Order of two Bloch levels at H in a hexagonal lattice with space group P3̄m1

A particle in the infinite continuum has H = −∇² + V, with

V = 0.2 C₁ + 0.05 C₂ − 0.05 C₃
C₁ = cos z
C₂ = cos x + cos y + cos(x − y)
C₃ = cos(x − z) + cos(y + z) + cos(x − y + z)

The coordinates are the phases bᵢ·r of the cell's reciprocal basis, so ∇² = ∂x² + ∂x∂y + ∂y² + 0.5∂z², with energies in units of ħ²b₁²/2m. Reciprocal vectors G = (h, j, l) have integer entries, and |G|² = h² + hj + j² + 0.5l².

At Bloch vectors ±k, with k = (1/3, 1/3, 1/2), sector A is odd under (x, y, z) → (−x + y, y, z) and (−x, −x + y, −z). Sector B is even under (−x, −x + y, −z), and odd under (−x + y, y, z). Bound their lowest levels, E_A and E_B, and Δ = E_B − E_A.

Bounds are rounded outwards (lower ones down, upper ones up), and each term in a sum's upper bound is rounded up. Percentages and bounds on Δ come from the printed numbers.

Term by term V ≥ −(0.2×1 + 0.05×3 + 0.05×3) = −0.5, and subdividing the cell proves V ≥ v = −0.38.

Sector A has symmetrized waves of kinetic energy 11/24, 35/24, 35/24, …, of which seven are needed.

function | kinetic energy t | mean square
f₁ = [sin(2x/3 − y/3) − sin(x/3 − 2y/3) − sin(x/3 + y/3)] sin(z/2) | 11/24 | 3/4
f₂ = [sin(4x/3 − 2y/3) − sin(2x/3 − 4y/3) − sin(2x/3 + 2y/3)] sin(z/2) | 35/24 | 3/4
f₃ = [sin(2x/3 − y/3) − sin(x/3 − 2y/3) − sin(x/3 + y/3)] sin(3z/2) | 35/24 | 3/4
f₄ = cos(5x/3 − 4y/3 − z/2) − cos(5x/3 − y/3 + z/2) − cos(4x/3 − 5y/3 − z/2) + cos(4x/3 + y/3 + z/2) + cos(x/3 − 5y/3 + z/2) − cos(x/3 + 4y/3 − z/2) | 59/24 | 3
f₅ = cos(5x/3 − 4y/3 + z/2) − cos(5x/3 − y/3 − z/2) − cos(4x/3 − 5y/3 + z/2) + cos(4x/3 + y/3 − z/2) + cos(x/3 − 5y/3 − z/2) − cos(x/3 + 4y/3 + z/2) | 59/24 | 3
f₆ = [sin(4x/3 − 2y/3) − sin(2x/3 − 4y/3) − sin(2x/3 + 2y/3)] sin(3z/2) | 59/24 | 3/4
f₇ = cos(5x/3 − 4y/3 + 3z/2) − cos(5x/3 − y/3 − 3z/2) − cos(4x/3 − 5y/3 + 3z/2) + cos(4x/3 + y/3 − 3z/2) + cos(x/3 − 5y/3 − 3z/2) − cos(x/3 + 4y/3 + 3z/2) | 83/24 | 3

C₁f₁ = −(1/2) f₁ + (1/2) f₃
C₂f₁ = f₁ − f₂ + (1/4) f₄ − (1/4) f₅
C₃f₁ = −(1/2) f₁ + (1/2) f₂ + (1/2) f₃ + (1/4) f₅ − (1/2) f₆ − (1/4) f₇
Vf₁ = −0.025 f₁ − 0.075 f₂ + 0.075 f₃ + 0.0125 f₄ − 0.025 f₅ + 0.025 f₆ + 0.0125 f₇

So f₁ has energy θ = 11/24 − 0.025 = 13/30, and squared couplings (after normalization) w₂ = 0.075² = 0.005625, w₃ = 0.075² = 0.005625, w₄ = 0.0125²×4 = 0.000625, w₅ = 0.025²×4 = 0.0025, w₆ = 0.025² = 0.000625 and w₇ = 0.0125²×4 = 0.000625. Orthogonal to f₁, H ≥ t + v ≥ 35/24 − 0.38 = 647/600. By the Schur complement, any E below 647/600 with Σ w/(t + v − E) ≤ θ − E is a lower bound. At E = 0.413 the sum is 0.01125/(499/750) + 0.00375/(1249/750) + 0.000625/(1999/750) ≤ 0.0170 + 0.0023 + 0.0003 = 0.0196, and θ − E = 61/3000, so E_A ≥ 0.413. Temple's inequality, with variance Σw = 0.015625 and the second level at least 647/600, gives 13/30 − 0.015625/0.645 ≥ 0.409. V averages −0.1 in f₂, so f₁ + u f₂ has energy (13/30 − 0.15 u + (163/120) u²)/(1 + u²), and u = 0.081 gives E_A ≤ 0.428.

Sector B starts at t = 11/24, 35/24, 35/24, …, of which seven are needed.

function | t | mean square
g₁ = [sin(2x/3 − y/3) − sin(x/3 − 2y/3) − sin(x/3 + y/3)] cos(z/2) | 11/24 | 3/4
g₂ = [sin(4x/3 − 2y/3) − sin(2x/3 − 4y/3) − sin(2x/3 + 2y/3)] cos(z/2) | 35/24 | 3/4
g₃ = [sin(2x/3 − y/3) − sin(x/3 − 2y/3) − sin(x/3 + y/3)] cos(3z/2) | 35/24 | 3/4
g₄ = sin(5x/3 − 4y/3 − z/2) + sin(5x/3 − y/3 + z/2) − sin(4x/3 − 5y/3 − z/2) − sin(4x/3 + y/3 + z/2) − sin(x/3 − 5y/3 + z/2) − sin(x/3 + 4y/3 − z/2) | 59/24 | 3
g₅ = sin(5x/3 − 4y/3 + z/2) + sin(5x/3 − y/3 − z/2) − sin(4x/3 − 5y/3 + z/2) − sin(4x/3 + y/3 − z/2) − sin(x/3 − 5y/3 − z/2) − sin(x/3 + 4y/3 + z/2) | 59/24 | 3
g₆ = [sin(4x/3 − 2y/3) − sin(2x/3 − 4y/3) − sin(2x/3 + 2y/3)] cos(3z/2) | 59/24 | 3/4
g₇ = sin(5x/3 − 4y/3 + 3z/2) + sin(5x/3 − y/3 − 3z/2) − sin(4x/3 − 5y/3 + 3z/2) − sin(4x/3 + y/3 − 3z/2) − sin(x/3 − 5y/3 − 3z/2) − sin(x/3 + 4y/3 + 3z/2) | 83/24 | 3

C₁g₁ = (1/2) g₁ + (1/2) g₃
C₂g₁ = g₁ − g₂ + (1/4) g₄ + (1/4) g₅
C₃g₁ = (1/2) g₁ − (1/2) g₂ + (1/2) g₃ + (1/4) g₅ − (1/2) g₆ + (1/4) g₇
Vg₁ = 0.125 g₁ − 0.025 g₂ + 0.075 g₃ + 0.0125 g₄ + 0.025 g₆ − 0.0125 g₇

Here θ = 11/24 + 0.125 = 7/12, and w₂ = 0.025² = 0.000625, w₃ = 0.075² = 0.005625, w₄ = 0.0125²×4 = 0.000625, w₆ = 0.025² = 0.000625 and w₇ = 0.0125²×4 = 0.000625. E must stay below 35/24 − 0.38 = 647/600. At E = 0.569 the sum is 0.00625/(191/375) + 0.00125/(566/375) + 0.000625/(941/375) ≤ 0.0123 + 0.0009 + 0.0003 = 0.0135, and θ − E = 43/3000, so E_B ≥ 0.569. Temple's inequality, with variance Σw = 0.008125, gives 7/12 − 0.008125/0.495 ≥ 0.566. V averages 0.05 in g₃, so g₁ + u g₃ has energy (7/12 + 0.15 u + (181/120) u²)/(1 + u²), and u = −0.081 gives E_B ≤ 0.578.

So far 0.141 ≤ Δ ≤ 0.165, which already puts A lower. Now let P project on a sector's n functions of least kinetic energy, listed above or not. Ritz's upper bound ignores the rest. Schur's lower bound keeps the couplings to them, but lowers V to −0.38 among them. Aronszajn's lowers W = V + 0.38 ≥ 0 to WP(PWP)⁻¹PW, and also bounds the second level, which Temple's inequality needs.

sector | n | Ritz (upper) | Schur | Aronszajn | Temple | (upper − best lower)/splitting | time
A | 1 | 0.434 | 0.413 | 0.414 | 0.409 | 13% | 4 ms
A | 3 | 0.4219 | 0.4190 | 0.4191 | 0.4165 | 1.8% | 4 ms
A | 9 | 0.419551 | 0.419532 | 0.419533 | 0.419476 | 0.012% | 5 ms
A | 21 | 0.41953434 | 0.41953417 | 0.41953417 | 0.41953316 | 0.00011% | 6 ms
B | 1 | 0.584 | 0.569 | 0.570 | 0.566 | 9.0% | 4 ms
B | 3 | 0.5766 | 0.5750 | 0.5751 | 0.5738 | 0.96% | 5 ms
B | 9 | 0.5753614 | 0.5753539 | 0.5753540 | 0.5753296 | 0.0047% | 5 ms
B | 21 | 0.57535462 | 0.57535455 | 0.57535455 | 0.57535420 | 4.5×10⁻⁵% | 9 ms

Hence 0.15582021 ≤ Δ ≤ 0.15582045, and A is lower. Among all the levels at this k (uncertified), E_A is band 3 and E_B is band 6.

First-order perturbation theory gives Δ = 0.15. Second order gives 13/30 − 0.01125/1 − 0.00375/2 − 0.000625/3 ≈ 0.42000 for A, which is provably too high, by about 0.30% of |Δ|. For B it gives 7/12 − 0.00625/1 − 0.00125/2 − 0.000625/3 ≈ 0.57625, which is provably too high, by about 0.57% of |Δ|.

Against E_B ≈ 0.575354562 (from a more precise calculation), at n = 9 the Ritz value, 0.575361334, is 0.000006772 too high and the Schur bound, 0.575353927, is 0.000000635 too low. The omitted part of the state has mean kinetic energy 4.8 and mean potential −0.02 (uncertified), where the bound assumes −0.38. Giving every omitted function the least of their kinetic energies, 107/24, makes the Schur bound 0.575353025, which multiplies its error by 2.4. Using the floor −0.5 instead makes the Schur bound 0.575353688, which multiplies its error by 1.4.